A nuclear rotor with two frozen quasiparticles at spin 31: bounds from sums of squares

A rigid core with rotational constants a_k = 4, 1, 4 carries a fixed angular momentum j = (9/2, 0, 11/2). Its energy is Σ a_k (S_k − j_k)², less the constant 202. On the 63 states of S = 31, with [S_x, S_y] = iS_z,
H = 4 S_x² + S_y² + 4 S_z² − 36 S_x − 44 S_z.
Bound the lowest eigenvalue E.

Bounds are rounded outwards (lower ones down, upper ones up). Gaps and percentages come from the printed numbers, unless stated otherwise.

A coherent state along the unit vector n has ⟨S_x²⟩ = 945.5 n_x² + 15.5, so ⟨H⟩ = 3782 n_x² + 945.5 n_y² + 3782 n_z² − 1116 n_x − 1364 n_z + 139.5. At n = (0.1967, √0.90351695, 0.2404), E ≤ 811.252. At the unrounded minimum the curvatures of ⟨H⟩/S are 165.34 and 183.00, so harmonic fluctuations would lower its 811.2514 by (√183.00 − √165.34)²/4, to 811.1394 (uncertified). With m the projection on the unrounded best n, the states m = 30 and 29 lie 174 and 343 above m = 31, and |⟨31|H|29⟩| ≈ 6.30. Mixing m ≥ 29 gives E ≤ 811.1358 and m ≥ 27 gives E ≤ 811.1353.

Berezin–Lieb. H is an integral over coherent-state projectors, which resolve the identity, of a function found by S_x → 32 n_x and S_x² → 32·32.5 n_x² − 16. So E is at least that function's minimum on the sphere. The function is 4160 n_x² + 1040 n_y² + 4160 n_z² − 1152 n_x − 1408 n_z − 144. Adding −1040 (n² − 1) and completing squares, E ≥ −144 + 1040 − 576²/3120 − 704²/3120 ≥ 630.810.

Real squares. Adding −1 times the Casimir S_x² + S_y² + S_z² = 992 gives H − 992 = 3 S_x² + 3 S_z² − 36 S_x − 44 S_z. Completing each square, E ≥ 992 − 18²/3 − 22²/3 ≥ 722.666. Equality would need the sharp values S_x = 6 and S_z ≈ 7.33, against ΔS_x ΔS_y ≥ |⟨S_z⟩|/2 ≈ 3.665.

Complex squares are positive too, and bring in the commutators:
A = 3.00009 S_x + 0.013 iS_y − 17.995, A†A = 9.0005400081 S_x² + 0.000169 S_y² − 107.9732391 S_x − 0.03900117 S_z + 323.820025,
B = 3.00009 S_z − 0.01 iS_y − 21.9935, B†B = 0.0001 S_y² + 9.0005400081 S_z² − 0.0300009 S_x − 131.96495883 S_z + 483.71404225.
With −0.99991 times the Casimir,
H − 991.91072 = 3.00009 S_x² + 0.00009 S_y² + 3.00009 S_z² − 36 S_x − 44 S_z = A†A/3.00009 + B†B/3.00009 + r S_y² − 17.995²/3.00009 − 21.9935²/3.00009,
where r = 0.00009 − 0.013²/3.00009 − 0.01²/3.00009 ≈ 3.4×10⁻⁷ > 0. So E ≥ 991.91072 − 17.995²/3.00009 − 21.9935²/3.00009 ≥ 722.740.

Diagonalization gives E ≤ 811.135208, which is about 0.116 below the best coherent state's 811.2514. Gaps are shares of that 0.116. The ground state's unrounded moments give ⟨A†A/3.00009⟩ ≈ 44, ⟨B†B/3.00009⟩ ≈ 44 and ⟨r S_y²⟩ ≈ 0.00029. The harmonic estimate is too high by 3.6%. The best sums of squares of polynomials of degree d in the spin give these bounds, beside the (uncertified) moments of their dual solutions. Each row has its own certificate, which isn't printed, so d = 1 can beat the rounded squares above.
d | operators | E ≥ | gap | ⟨S_x²⟩ | ⟨S_y²⟩ | ⟨S_z²⟩ | ⟨S_x⟩ | ⟨S_z⟩ | time
1 | 4 | 722.741274 | 76202% | 35.99 | 902.25 | 53.75 | 6.00 | 7.33 | 20 ms
2 | 9 | 811.113939 | 18% | 51.98 | 869.61 | 70.42 | 6.10 | 7.46 | 60 ms
3 | 16 | 811.135204 | 0.0034% | 51.98 | 869.63 | 70.39 | 6.10 | 7.46 | 0.2 s
exact | – | 811.135207 | – | 51.98 | 869.63 | 70.39 | 6.10 | 7.46 | –

For other spins, with the linear terms multiplied by S/31, the energy, that scale and each method's gap are below. The row S = 31 uses the figures above, and the others unrounded ones.
S | E ≤ | scale | Berezin–Lieb | real squares | d = 1 | d = 2
15/2 | 69.322 | 0.0377 | 121929% | 56603% | 56426% | 89%
31/2 | 232.609 | 0.0635 | 144372% | 69567% | 69453% | 38%
31 | 811.136 | 0.116 | 155453% | 76267% | 76202% | 18%
62 | 3005.686 | 0.222 | 160785% | 79606% | 79572% | 8.9%